Diffusion coefficient of a generalized exclusion process with up to 3 particles a site

Each site of an infinite chain holds 0 to 3 particles. Strings of adjacent sites change at these rates:
10 ⇌ 01: 2 both ways
11 ⇌ 02: 3 both ways
12 ⇌ 03: 3 both ways
20 ⇌ 11: 3 both ways
21 ⇌ 12: 3 both ways
22 ⇌ 13: 4 both ways
30 ⇌ 21: 3 both ways
31 ⇌ 22: 4 both ways
32 ⇌ 23: 3 both ways
In equilibrium the sites are independent, and 0, 1, 2, 3 have probabilities 27/40, 9/40, 3/40, 1/40. Particles are conserved, so there is no gap: if nothing else is conserved, hydrodynamics predicts that a wave of small wave number k relaxes at the rate Dk². Bound the Green–Kubo coefficient D.

Bounds are rounded outwards (lower ones down, upper ones up). Percentages come from the printed bounds, and the one after “at least” is rounded down.

The density is 9/20, and the particle number's variance per site is χ = 219/400. By the Varadhan–Spohn formula, Dχ is the infimum of ΣPc(d + δG)². The sum is over the forward moves, of probability P, rate c and particle displacement d, and δG is the change in any weighted count G of local patterns. G = 0 gives Dχ ≤ (243/1600)(2) + (81/1600)(3) + (27/1600)(3) + (81/1600)(3) + (27/1600)(3) + (9/1600)(4) + (27/1600)(3) + (9/1600)(4) + (3/1600)(3) = 81/100, so D ≤ 108/73.

Upper bounds. Let N count a pattern, with * for any site. Scaling one count optimally removes b²/A, where b = ΣPc·d·δG and A = ΣPc·δG². For G = N(13) − N(31), the flux Pc, in units of 1/1280000, splits by (d, δG) as (1, −2): 405, (1, −1): 43902, (1, 0): 917784, (1, 1): 74466, (1, 2): 243. The distinct gains from a pattern of up to 2 sites that contains no 0, alone or less its mirror image:
G | b | A | D ≤
N(12) | −189/16000 | 0.1916 | 1.479
N(13) | 189/16000 | 0.05818 | 1.476
N(23) | 27/8000 | 0.01794 | 1.479
N(12) − N(21) | −189/8000 | 0.3646 | 1.477
N(13) − N(31) | 189/8000 | 189/2000 | 1.469
N(23) − N(32) | 27/4000 | 0.04495 | 1.478
Together, N(13) − N(31), N(23) − N(32) and N(12) − N(21) have A = [[189/2000,−0.01970,−0.02350], [−0.01970,0.04495,0.02065], [−0.02350,0.02065,0.3646]] and b = (189/8000, 27/4000, −189/8000). The weights −A⁻¹b = (−0.299, −0.310, 0.0631) remove b·A⁻¹b, and give D ≤ 1.461.

Lower bounds. Take other reversible rates a, of either sign, on the same moves, such that forward minus backward rates in a window equal h(window less its last site) − h(window less its first). Then ΣPa·δG = 0 for every G, and Cauchy–Schwarz gives Dχ ≥ (ΣPad)²/Σ(Pa²/c).
With each rule padded to 2 sites, take a = 3 for 10→01, 4 for 11→02, 5 for 12→03, 4 for 20→11, 6 for 21→12, 2 for 22→13, 5 for 30→21, 2 for 31→22, 1 for 32→23. Then h = 3[1] + 4[2] + 5[3], where brackets test a pattern. So Dχ ≥ (231/200)²/(5501/3200), and D ≥ 1.417.

Optimizing over all patterns, or all such rates, within a window:
sites | independent choices of a | D ≥ | D ≤ | seconds
2 | 3 | 1.418 | 1.4601 | 0.01
3 | 3 | 1.418 | 1.4591 | 0.07
4 | 24 | 1.4571 | 1.4590 | 1
5 | 78 | 1.4576 | – | 2

So 1.4576 ≤ D ≤ 1.4590, a width of 0.096% of the upper bound. The uncorrelated estimate G = 0 is too high by at least 1.4%. With the same rates at other densities (a on 4 sites, G on 3):
density | bound from G = 0 | D ≥ | D ≤
393/10220 | 1.924 | 1.923 | 1.924
51/410 | 1.773 | 1.769 | 1.770
3/2 | 1.400 | 1.342 | 1.352
51/20 | 1.918 | 1.893 | 1.897